Extinction rate of an epidemic with a latent stage

Each site of an infinite chain is empty (0) or holds a particle (exposed, E, or infectious, I). Strings of adjacent sites change as follows:
I → 0 at rate 1
E → I at rate 0.25
I0 → IE and 0I → EI at rate 0.5 each
IE → II and EI → II at rate 1 each
Bound the gap α above the empty state: the supremum of the rates at which the mean particle number decays exponentially from every finite start.

Bounds are rounded outwards (lower ones down, upper ones up). The percentage width comes from the printed bounds.

Let [w] count the occurrences of a pattern w, with * for any site, and let a prime denote the expected rate of change. Empty sites can be eliminated, as in [E0] = [E] − [EE] − [EI]. Then
[E]′ = −0.25[E] + [I] − 1.5[EI] − 1.5[IE] − [II]
[I]′ = 0.25[E] − [I] + [EI] + [IE]
[EE]′ = −0.5[EE] + 0.5[E*I] − 1.5[EEI] − 0.5[EII] + 0.5[I*E] − 1.5[IEE] − 0.5[IIE]
[EI]′ = 0.5[I] + 0.25[EE] − 2.75[EI] − 0.5[II] + [EEI] + 0.5[I*I] − 1.5[IEI] − 0.5[III]
[IE]′ = 0.5[I] + 0.25[EE] − 2.75[IE] − 0.5[II] + 0.5[I*I] + [IEE] − 1.5[IEI] − 0.5[III]
[II]′ = 1.25[EI] + 1.25[IE] − 2[II] + 2[IEI]

Lower bounds. These equations need not close. It is enough to find a combination F, at least a multiple of the particle number, with F′ ≤ −γF in every finite configuration; then α ≥ γ.
- F = [E] + [I] has F′ = −0.5[EI] − 0.5[IE] − [II]. On the configurations E, I, EE, EI, IE, II, −F′/F is 0, 0, 0, 0.25, 0.25, 0.50. In general −F′ = 0.5[EI] + 0.5[IE] + [II] ≥ 0, which does not show decay.
- F = 50[E] + 32[I] − 26[EE] − 20[EI] − 22[IE] − 15[II] = 23[E] + 17[I] + 22[0E] + 15[0I] + 5[E0] + [EE] has F′ = −4.5[E] − 3[I] + 2.5[EE] − 6.75[EI] − 1.25[IE] + [II] − 13[E*I] + 19[EEI] + 13[EII] − 13[I*E] − 21[I*I] + 17[IEE] + 33[IEI] + 13[IIE] + 21[III]. On the configurations E, I, EE, EI, IE, II, −F′/F is 0.09, 0.09, 0.09, 0.23, 0.15, 0.10. In general −F′ − 0.08F = 0.5[0E] + 0.03[EE] + 0.3[EI] + 0.44[I0] + 0.64[II] + 0.05[0EE] + 8.05[0EI] + 13[E0I] + 0.05[EEE] + 2.05[EEI] + 13[I0E] + 21[I0I] + 3.95[IE0] ≥ 0, so α ≥ 0.08.

Upper bounds. Ending the process once its particles span more than 2 sites only speeds the decay. The shapes E, I, EE, EI, IE, II then have the generator G = [[−0.25,0.25,0,0,0,0], [0,−2,0,0.5,0.5,0], [0,0,−0.5,0.25,0.25,0], [1,0,0,−2.75,0,1.25], [1,0,0,0,−2.75,1.25], [0,2,0,0,0,−3]]. The vector f = (92, 24, 70, 44, 44, 17) has −Gf = (17, 4, 13, 7.75, 7.75, 3) ≤ 0.186f, so α ≤ 0.186. Widths 1, 2, 3, 5, 7 with f optimized give 0.250, 0.184, 0.152, 0.126, 0.1181 (the last in 2 s).

An F with F′ ≥ −γF likewise gives α ≤ γ. Linear programs over the patterns up to each length, verified in integers, give:
length | α ≥ | α ≤ | seconds
1 | none | 1.00 | 0.2
2 | 0.0911 | 0.359 | 0.2
3 | 0.1111 | 0.167 | 0.3
4 | 0.1143 | 0.134 | 0.8
5 | 0.1151 | 0.1235 | 8

So 0.1151 ≤ α ≤ 0.1181, a width of 2.5% of the upper bound. Of the lengths tried, 2 is the first to prove exponential extinction.